A band-filling lower bound for the Hubbard model on the triangular tube at n = 2/3

Spin-½ electrons move on an infinite one-dimensional lattice with sites A, B and C in each cell. Each cell's bonds, with the far end's cell offset in brackets, are of two types:
  α (legs): A–A(1), B–B(1), C–C(1), with t = 1
  β (rungs): A–B, A–C, B–C, with t = 0.5
Each site has four bonds.

  H = −Σ_bonds t T_ij + Σ_sites U d_i,

with T_ij = Σ_σ (c†_iσ c_jσ + h.c.), n_i = n_i↑ + n_i↓ and d_i = n_i↑ n_i↓. Here U = 4. There are n = 2/3 electrons per site, or 2 per cell, and e is the ground-state energy per site. How well does Pauli's principle for the Hubbard operators bound e?

Bounds are rounded outwards (lower ones down, upper ones up). Gaps and percentages come from the printed numbers.

All sites are equivalent, so a ground state averaged over lattice symmetries and spin rotations has ⟨n_iσ⟩ = 1/3. Split c_σ into ξ_σ = c_σ(1 − n_−σ) and η_σ = c_σ n_−σ. Their mean anticommutators are 2/3 and 1/3, with no cross term. On a site Σ_σ η†η = 2d and ξ†η = 0, so for any μ and λ, H − μN is a quadratic form in (ξ, η). Each level ε of the hopping matrix gives it the block [[ε − μ, ε − λ], [ε − λ, ε − μ + 2]]. Since 0 ≤ A†A ≤ {A, A†} for any sum A of these operators, the matching block of occupations lies between 0 and diag(2/3, 1/3). Its least energy f is the sum of the negative eigenvalues of that diagonal matrix times the form's block. They solve E² − τE + D = 0, with τ the product's trace and D its determinant. With both spins,
  e ≥ (2/3)μ + 2 avg f(ε),
where avg is the mean over the levels.

At wave number k the levels solve ε³ + (6 cos k)ε² + (5.25 + 6 cos 2k)ε + 0.25 + 4.5 cos k + 2 cos 3k = 0. Let w sum the products of t over the walks of j steps from A to each site. By j:
    1: 1 on A(−1), A(1); 0.5 on B, C. Σw² = 2.5.
    2: 2.5 on A; 1 on A(−2), B(−1), C(−1), B(1), C(1), A(2); 0.25 on B, C. Σw² = 12.375.
    3: 4.5 on A(−1), A(1); 3.375 on B, C; 1.5 on B(−2), C(−2), B(2), C(2); 1 on A(−3), A(3); 0.75 on B(−1), C(−1), B(1), C(1); 0.25 on A. Σw² = 76.59375.
    4: 12.375 on A; 7.5 on B(−1), C(−1), B(1), C(1); 7 on A(−2), A(2); 3.3125 on B, C; 2 on B(−3), C(−3), B(3), C(3); 1.5 on B(−2), C(−2), B(2), C(2); 1 on A(−4), A(−1), A(1), A(4). Σw² = 67467/128.
The moment M_j = avg ε^j is (−1)^j w at the start, and M_2j = Σw². These and longer walks give M_1 = 0, M_2 = 2.5, M_3 = −0.25, M_4 = 12.375, M_5 = −5.3125, M_6 = 76.59375, M_7 ≈ −65.953 and M_8 = 67467/128. Numbers marked ≈ are rounded from exact fractions, which the later steps use.

A site's |t| add up to 3, so x = ε/3 lies in [−1, 1], and any polynomial p(x) ≤ f there gives a bound. It suffices that p ≤ 0, p ≤ τ and p² − τp + D ≥ 0, which exact root isolation confirms. The mean of x^j is M_j/3^j, shown rounded where it is long.
  μ = −0.1, λ = −0.9: τ = ε + 23/30, D = (4/45)ε − 2/15, p = −1.183x² + 1.036x − 0.24, and −1/15 + 2(−0.24 − 1.183 × 5/18) gives e ≥ −1.2039.
  μ = −0.4, λ = −1.1: τ = ε + 16/15, D = (2/15)ε − 1/18, p = 0.382x⁴ + 0.492x³ − 1.426x² + 0.63x − 0.079, and −4/15 + 2(−0.079 − 1.426 × 5/18 + 0.492 × (−1/108) + 0.382 × 11/72) gives e ≥ −1.1093.
  μ = −0.4, λ = −1.1: τ = ε + 16/15, D = (2/15)ε − 1/18, p = −0.232x⁶ − 0.738x⁵ + 0.657x⁴ + 1.271x³ − 1.499x² + 0.488x − 0.051, and −4/15 + 2(−0.051 − 1.499 × 5/18 + 1.271 × (−1/108) + 0.657 × 11/72 − 0.738 × (−0.021862) − 0.232 × 0.10507) gives e ≥ −1.0408.
For the last, with each entry rounded from its exact value:
ε | τ | D | roots | f | p
−3 | −1.933 | −0.456 | −2.146, 0.212 | −2.146 | −2.146
−2.25 | −1.183 | −0.356 | −1.432, 0.248 | −1.432 | −1.455
−1.5 | −0.433 | −0.256 | −0.767, 0.333 | −0.767 | −0.768
−0.75 | 0.317 | −0.156 | −0.267, 0.583 | −0.267 | −0.283
0 | 1.067 | −0.056 | −0.050, 1.116 | −0.050 | −0.051
0.75 | 1.817 | 0.044 | 0.025, 1.792 | 0 | −0.001
1.5 | 2.567 | 0.144 | 0.058, 2.509 | 0 | −0.009
2.25 | 3.317 | 0.244 | 0.075, 3.241 | 0 | −0.001
3 | 4.067 | 0.344 | 0.087, 3.980 | 0 | −0.104

Upper bounds come from trial states. Uncorrelated sites, filled at random so as to minimize just the on-site terms, have energy 0. A Hartree–Fock state in a tripled cell (local spins up to 0.28, hardly any net spin, densities that differ by up to 0.17 on equivalent sites) gives e ≤ −0.7704. Matrix-product states of bond dimension 16, 40 and 100 give e ≤ −0.7508, −0.8257 and −0.8645. A gap is the distance from a lower bound to −0.8645, relative to the energy 0.8645 gained over the uncorrelated sites.

Higher degrees use longer walks:
highest degree allowed | μ | λ | lower bound | gap | seconds
2 | −0.1 | −0.9 | −1.2039 | 39% | 0.1
4 | −0.4 | −1.1 | −1.1093 | 28% | 0.1
6 | −0.4 | −1.1 | −1.0408 | 20% | 0.1
8 | −0.46 | −1.14 | −1.0299 | 19% | 0.2
12 | −0.46 | −1.1 | −1.0273 | 19% | 0.2
16 | −0.45 | −1.12 | −1.0267 | 19% | 0.3
24 | −0.46 | −1.11 | −1.0257 | 19% | 0.6

Bounding the two parts of H separately gives −1.1986 for the free band (at degree 24) and 0 for the on-site term, a gap of 39%. The table's last row closes 52% of that. With λ = μ, so that no multiple of ξ†η = 0 is added to H − μ Σ c†c, degree 24 gives −1.1124 in place of −1.0257.

Anderson's bound instead spreads one cell of H − μN over equivalent terms of an operator h on the sites A0 B0 A1 B1 C1 A2, numbered from 1, and takes its lowest level over all particle numbers. Sites are named by position, so B1 is site B of cell 1. The best weights, at μ = 0.08, round to
  h = −1.26 T_13 − 0.42 T_24 − 1.32 T_36 − 0.33 T_12 − 0.66 T_34 − 0.4 T_35 − 0.11 T_45 + 2.18 d_1 + 0.7 d_2 + 6.3 d_3 + 1.03 d_4 − 0.02 d_5 + 1.81 d_6 − 0.27 n_1 + 0.08 n_2 − 0.02 n_3 − 0.04 n_4 + 0.03 n_5 − 0.02 n_6.
With 0, 1, 2, … electrons the lowest levels are about 0.00, −2.10, −3.40, −3.633, −3.637, −3.629, −3.598, −3.15, −2.22, −0.93, 0.75, 4.50, 11.52. The proved minimum gives e ≥ [−3.6372 + 0.08 × 2]/3 ≥ −1.1591. A separate certificate, not shown, has less rounded coefficients, and its own minimum over all particle numbers gives −1.1577.
Below, n varies, and new upper bounds are from mean-field states.
n | separate parts | degree 24 | cluster | upper bound
1/4 | −0.6440 | −0.6260 | −0.7162 | −0.5796
1/2 | −1.0114 | −0.9439 | −1.0929 | −0.7673
2/3 | −1.1986 | −1.0257 | −1.1577 | −0.8645
3/4 | −1.2676 | −1.0149 | −1.1327 | −0.7267
1 | −1.3605 | −0.7625 | −0.8557 | −0.5300
The cluster never beats the degree-24 bound here.

Result: −1.0257 ≤ e ≤ −0.8645, a gap of 19%. The lower bound comes from band filling at degree 24, by a separate certificate that is not shown. The best mean-field energy found, −0.7704, is too high by 0.0941 to 0.2553.